Counting the levels of ClNa²⁷⁺ under −20.48 at R = 2.5

An electron in ℝ³ has H = −½Δ − 17/r_A − 11/r_B in atomic units, with A and B fixed 2.5 apart. How many states, not counting spin, lie below E = −20.48?

Intervals for energies are rounded outwards (lower ends down, upper ends up). The percentage comes from the printed numbers.

The united atom, of charge 28, has n < 35/8 there, or 1 + 4 + 9 + 16 = 30 states. Separate atoms, each shifted by the other charge over R, have 1 + 4 = 5 on A under −402/25 and 1 + 4 = 5 on B under −342/25. The classical phase space holds 12.2. None of this is a proof.

With ξ = (r_A+r_B)/2.5, η = (r_B−r_A)/2.5 and axial angular momentum ±m, 2r_Ar_B(H + 20.48) splits into
X = −∂(ξ²−1)∂ + m²/(ξ²−1) + 64(ξ²−1) − 70ξ and Y = −∂(1−η²)∂ + m²/(1−η²) + 64(1−η²) − 15η.
Its positive prefactor keeps the number of negative directions, so each pair of eigenvalues with αᵢ + βⱼ < 0 is one level under −20.48, whose united-atom name has l = j+m and n = i+l+1. On Laguerre and Legendre series X and Y are diagonal plus squares. Dropping all squares gives αᵢ ≥ 16(2i+m+1) − m²/4 − 84.765625 and βⱼ ≥ l(l+1) − 15. Keeping the squares among the first N and L coefficients raises these floors, and setting the other coefficients to zero gives ceilings. That brackets the number of levels at each m:
N | L | m=0 | m=1 | m≥2 | states | time
0 | 0 | 0–20 | 0–13 | 0–12 | 0–70 | 1 ms
2 | 3 | 3–17 | 1–10 | 0–5 | 5–47 | 4 ms
3 | 5 | 5–14 | 2–6 | 0–1 | 9–28 | 4 ms
4 | 7 | 6–10 | 2–4 | 0–1 | 10–20 | 5 ms
5 | 9 | 7–8 | 3 | 0 | 13–14 | 5 ms
6 | 12 | 7 | 3 | 0 | 13 | 7 ms

Here are the eigenvalues, each certified to a unit in its last place, and the last β with which each α has a negative sum. All of them grow with m, so the first empty m ends the list.
m = 0: α = −57.79, −30.42, 1.36, …; β = 0.94, 28.92, 30.63, 53.47, 55.03, 68.60, …. −57.79 pairs up to 55.03 (1sσ to 5gσ); −30.42 pairs up to 28.92 (2sσ, 3pσ).
m = 1: α = −45.3, −15.5, …; β = 16.9, 42.6, 44.2, 62.5, …. −45.3 pairs up to 44.2 (2pπ to 4fπ).
m = 2: α = −32.57, …; β = 32.80, …. No sum is negative.
That makes exactly 7 + 2×(3) = 13 states.

Compared with the united atom, 5gσ has sunk below −20.48 while 3sσ, 3pπ, 3dδ, 4sσ, 4pσ, 4pπ, 4dσ, 4dπ, 4dδ, 4fδ and 4fφ have risen above −20.48. The last level in is 4fπ, in [−20.927, −20.926], and the first out is 4dσ, in [−20.401, −20.400]. Phase space was 6.2% too low.

At R = 1.25, X's last terms become 16(ξ²−1) − 35ξ, and Y's 16(1−η²) − 7.5η.
m = 0: α = −31.4, −19.6, −3.3, 16.2, …; β = 0.4, 12.9, 14.2, 21.3, 28.6, 38.4, …. −31.4 pairs up to 28.6 (1sσ to 5gσ); −19.6 pairs up to 14.2 (2sσ to 4dσ); −3.3 pairs up to 0.4 (3sσ).
m = 1: α = −26.9, −12.4, 5.6, …; β = 8.4, 17.5, 21.1, 29.0, …. −26.9 pairs up to 21.1 (2pπ to 4fπ); −12.4 pairs up to 8.4 (3pπ).
m = 2: α = −22.0, −5.4, …; β = 16.3, 23.4, …. −22.0 pairs up to 16.3 (3dδ).
m = 3: α = −16.8, …; β = 24.5, …. No sum is negative.
That makes exactly 9 + 2×(4 + 1) = 19 states. From R = 2.5, the list gains 3dδ, 3pπ, 3sσ and 4dσ.

At R = 5, X's last terms become 256(ξ²−1) − 140ξ, and Y's 256(1−η²) − 30η.
m = 0: α = −111.6, −52.3, 11.2, …; β = 1.9, 60.0, 63.7, 117.6, …. −111.6 pairs up to 63.7 (1sσ to 3dσ); −52.3 pairs up to 1.9 (2sσ).
m = 1: α = −83.0, −21.5, …; β = 33.9, 89.9, …. −83.0 pairs up to 33.9 (2pπ).
m = 2: α = −54.3, …; β = 65.8, …. No sum is negative.
That makes exactly 4 + 2×(1) = 6 states. From R = 2.5, the list loses 3dπ, 3pσ, 4fπ, 4fσ and 5gσ.